Bounds on BeH₄⁶⁺ (line, R = 1.5 bohr) carried over from other molecules

Two electrons move in the continuum around fixed nuclei: H(1), H(2), Be, H(3) and H(4) lie on a line in that order, with spacing R, where R = 1.5. In atomic units Ĥ = h₁ + h₂ + 1/r₁₂, with h = −∇²/2 − 1/r_H(1) − 1/r_H(2) − 4/r_Be − 1/r_H(3) − 1/r_H(4). Energies omit the nuclear repulsion, 2·1/1.5 + 2·4/1.5 + 1/3 + 2·4/3 + 2·1/4.5 + 1/6 ≈ 10.278. The point group is D∞h, of whose rotations about the z axis only multiples of 45° are used to sort the states. How well do certified results for other charges and sizes bound the energy E of its lowest singlet and triplet, with no new integral?

Bounds are rounded outwards (lower ones down, upper ones up), with L/κ and its weighted sum rounded down. Percentages come from the printed numbers.

Let another molecule have the certified lower bound L, and fit on some of these centres when enlarged κ times. Scaling gives κT − ΣZ/r + 1/r₁₂ ≥ L/κ with its charges Z, where T is the kinetic energy. Averaging over equivalent placings shares those charges out. From a library of solved molecules of comparable charge and size, a linear program picks some, with weights w that use no more repulsion than Ĥ has (Σw ≤ 1), and leave a share t = 1 − Σwκ ≥ 0 of T. If charges totalling z are missing once w is rounded down, they and tT are bounded like a hydrogenic atom, which costs z²/t for singlets and 5z²/(8t) for triplets. Then E is at least Σ wL/κ less that cost. Each row names a molecule, its charges and the centres that it is put on, and κ is the first two centres' distance here over that in the molecule (rounded up if irrational). The linear program is run with molecules of up to two, four and then five centres, and a run is left out if it closes under a tenth of the remaining gap to the direct upper bound below.

singlets of diatomics | L | κ | Z at H(1) | Z at H(2) | Z at Be | L/κ | w
Be₂⁶⁺ (4, 4) on H(1), Be | −18.805 | 3/2.5 = 1.2 | 2 | 0 | 4 | −15.671 | 0.5
C₂¹⁰⁺ (6, 6) on H(2), Be | −44.857 | 1.5/1.25 = 1.2 | 0 | 3 | 6 | −37.381 | 1/3
weighted sum |  | 1 | 1 | 1 | 4 | −20.2959 | 5/6

No charge is missing, so E ≥ −20.2959.

singlets of up to three centres | L | κ | Z at H(1) | Z at H(2) | Z at Be | L/κ | w
BeHe₂⁶⁺ (2, 4, 2) on H(2), Be, H(3) | −19.003 | 1.5/1.5 = 1 | 0 | 2 | 4 | −19.003 | 1/3
BeLiH⁶⁺ (4, 1, 3) on Be, H(2), H(1) | −17.008 | 1.5/1.5 = 1 | 1.5 | 0.5 | 4 | −17.008 | 2/3
weighted sum |  | 1 | 1 | 1 | 4 | −17.6730 | 1

No charge is missing, so E ≥ −17.6730. From above, the library's best singlet trial function for this shape, that of LiH₄⁵⁺ (1, 1, 3, 1, 1) on H(1), H(2), Be, H(3), H(4), with κ = 1, has T ≤ 7.253, 1/r₁₂ ≤ 1.559 and Σ1/r ≥ 0.669 at H(1)/H(4), 1.351 at H(2)/H(3) and 5.354 at Be, so E ≤ 7.253 + (1.559 − 2·0.669 − 2·1.351 − 4·5.354) ≤ −16.644.

triplets of diatomics | L | κ | Z at H(1) | Z at H(2) | Z at Be | L/κ | w
Be₂⁶⁺ (4, 4) on H(1), Be | −18.805 | 3/2.5 = 1.2 | 2 | 0 | 4 | −15.671 | 0.5
C₂¹⁰⁺ (6, 6) on H(2), Be | −44.837 | 1.5/1.25 = 1.2 | 0 | 3 | 6 | −37.365 | 1/3
weighted sum |  | 1 | 1 | 1 | 4 | −20.2905 | 5/6

No charge is missing, so E ≥ −20.2905.

triplets of up to four centres | L | κ | Z at H(1) | Z at H(2) | Z at Be | L/κ | w
BH₂⁵⁺ (1, 5, 1) on H(1), Be, H(4) | −16.775 | 3/2 = 1.5 | 1 | 0 | 5 | −11.184 | 1/48
BH₃⁶⁺ (1, 5, 1, 1) on H(2), Be, H(3), H(4) | −19.029 | 1.5/1.25 = 1.2 | 0.5 | 1 | 5 | −15.858 | 0.0625
LiHe₂H⁶⁺ (2, 3, 1, 2) on H(2), Be, H(3), H(4) | −10.100 | 1.5/2 = 0.75 | 1 | 1.5 | 3 | −13.467 | 0.625
BHe⁵⁺ (5, 2) on Be, H(1) | −17.010 | 3/2.5 = 1.2 | 1 | 0 | 5 | −14.175 | 11/48
FLi¹⁰⁺ (9, 3) on Be, H(1) | −55.059 | 3/1.25 = 2.4 | 1.5 | 0 | 9 | −22.942 | 0.0625
weighted sum |  | 1 | 1 | 1 | 4 | −14.3234 | 1

No charge is missing, so E ≥ −14.3234. From above, the library's best triplet trial function for this shape, that of LiH₄⁵⁺ (1, 1, 3, 1, 1) on H(1), H(2), Be, H(3), H(4), with κ = 1, has T ≤ 5.595, 1/r₁₂ ≤ 0.627 and Σ1/r ≥ 0.783 at H(1)/H(4), 1.542 at H(2)/H(3) and 3.638 at Be, so E ≤ 5.595 + (0.627 − 2·0.783 − 2·1.542 − 4·3.638) ≤ −12.980.

Solving this system directly shows the losses. In brackets is each bound's distance from the direct upper bound, relative to the ionization energy (the ion's ground energy, from a separate trial function, less this level's upper bound: −10.001 + 17.658 = 7.657 for ¹Σg⁺, −10.001 + 13.558 = 3.557 for ³Σu⁺):

spin | direct enclosure | direct, without electron repulsion | carried lower bounds | carried upper bound
singlet | [−17.65884722, −17.65884030] | −20.012 (31%) | −20.2959 (34%), −17.6730 (0.18%) | −16.644 (13%)
triplet | [−13.5585612, −13.5585028] | −14.382 (23%) | −20.2905 (189%), −14.3234 (22%) | −12.980 (16%)

The carried bounds alone put the triplet at least 2.3206 above the singlet.